Temple's bound with a proved gap for a C₇H₇ radical with one triangle in the Hubbard model

The molecule is C₇H₇, with the SMILES [CH2]C=C1C=C1C=C. Its seven carbons, numbered in that order, have one π orbital each, and the seven bonds are 1–2–…–7 and 3–5. The Hamiltonian is H = −t Σ hᵢⱼ + U Σ nᵢ↑nᵢ↓, where hᵢⱼ = Σσ (c†ᵢσ cⱼσ + h.c.) hops along a bond. Here t = 1 and U = 1, so energies are in units of t.

With seven π electrons and total spin 1/2, this finite lattice model has 784 multiplets, with energies E₀ ≤ E₁ ≤ …. We bound E₀ from both sides, using only products of the Hamiltonian with vectors.

Bounds are rounded outwards: lower ones (including Temple's ρ) down, and upper ones (the mean energies) up. Differences and percentages come from the printed numbers.

Temple's inequality says that a state with mean energy m and variance σ² gives E₀ ≥ m − σ²/(ρ − m), provided that m < ρ ≤ E₁. It follows from ⟨(H − E₀)(H − ρ)⟩ ≥ 0. A Ritz value for E₁ is an upper bound, so it can't serve as ρ. But the repulsion is positive, so no level Eⱼ falls as U grows, and at U = 0 all are known. The Hückel levels are −2.3623, −1.2470, −0.8258, 0.4450, 0.6796, 1.5085 and 1.8019. Listing their occupations from the lowest up, the free doublets begin:

level | occupations | energy
E₀ | 2221 | −8.4252
E₁ | 22201 | −8.1906
E₂ | 222001 | −7.3617
E₃ | 2212 | −7.1544
E₄ | 2220001 | −7.0683
E₅–E₆ | 22111 | −6.9198
E₇ | 2122 | −6.7332
E₈ | 22102 | −6.6852
E₉–E₁₀ | 21211 | −6.4986
E₁₁ | 21202 | −6.2640
E₁₂–E₁₃ | 221101 | −6.0909
E₁₄–E₁₅ | 221011 | −5.8563

The free E₁ gives ρ = −8.191, but at U = 1 the best trial state has m = −6.826342, which is above it. So start from E₁₄ ≥ −5.857 and raise U in steps, with the start and the steps planned from the numerical low spectrum up to the final U. Eⱼ ≥ x means that at most j levels lie below x, so finding i of them in a window under x leaves at most j − i below the window, there and at all larger U. Residuals verify each value to 10⁻⁴ (0.02 s in all, without the planning).

U | known | eigenvalues found below that | conclusion
0.1 | E₁₄ ≥ −5.857 | −5.9055, −5.9147, −6.0856 | E₁₁ ≥ −6.086
0.2 | E₁₁ ≥ −6.086 | −6.1396, −6.1515 | E₉ ≥ −6.152
0.3 | E₉ ≥ −6.152 | −6.1763, −6.2096, −6.3838, −6.4079, −6.5608, −6.6402 | E₃ ≥ −6.641
0.4 | E₃ ≥ −6.641 | −6.6895 | E₂ ≥ −6.690
0.9 | E₂ ≥ −6.690 | −6.7577 | E₁ ≥ −6.758

So ρ = −6.758 is valid at U = 1, whereas such a chain from E₁₁ or E₁₂ is estimated to end near −6.91 or −6.83. The trial states are Lanczos vectors grown from the free ground doublet, which has Σ⟨nᵢ↑nᵢ↓⟩ = 2×0.301 + 2×0.293 + 2×0.208 + 0.127 = 1.731, and so m ≈ −8.4252 + 1×1.731. The tridiagonal matrix begins with −6.69, −1.59, −0.79, 0.59, 1.78 on its diagonal and 0.75, 2.01, 3.11, 3.86 beside it. Lehmann's bound is Temple's for the vector of the same Krylov space that makes it highest. Widths are shares of the 0.133 that m gains in all.

Lanczos steps | m ≥ E₀ | σ² | ρ − m | Temple | width | Lehmann | width
0 | −6.693 | 0.567 | −0.065 | no bound | – | no bound | –
1 | −6.8024 | 0.0826 | 0.0444 | −8.67 | 1404% | −8.49 | 1269%
2 | −6.818 | 0.0285 | 0.060 | −7.30 | 362% | −7.17 | 265%
3 | −6.8231 | 0.0135 | 0.0651 | −7.04 | 163% | −6.95 | 95%
4 | −6.825 | 0.00468 | 0.067 | −6.895 | 53% | −6.870 | 34%
6 | −6.82628 | 0.000388 | 0.06828 | −6.8320 | 4.3% | −6.8305 | 3.2%
8 | −6.826342 | 0.000015 | 0.068342 | −6.82657 | 0.17% | −6.82653 | 0.14%

Taking E₀ ≈ −6.826342, after three steps the upper bound is off by 0.0032 and Temple's by 0.21. The inequality allows the admixed states to sit at ρ, 0.0683 above E₀, while their typical excitation energy σ²/(m − E₀) is 0.0135/0.0032 ≈ 4.2. The numerical E₁ ≈ −6.613 in place of ρ would narrow Temple's last bracket by a factor of 3.12. Temple's last bound is −6.82657, and Lehmann's best gives −6.82653 ≤ E₀ ≤ −6.826342. This doublet is nondegenerate, with the next at least 0.068342 higher.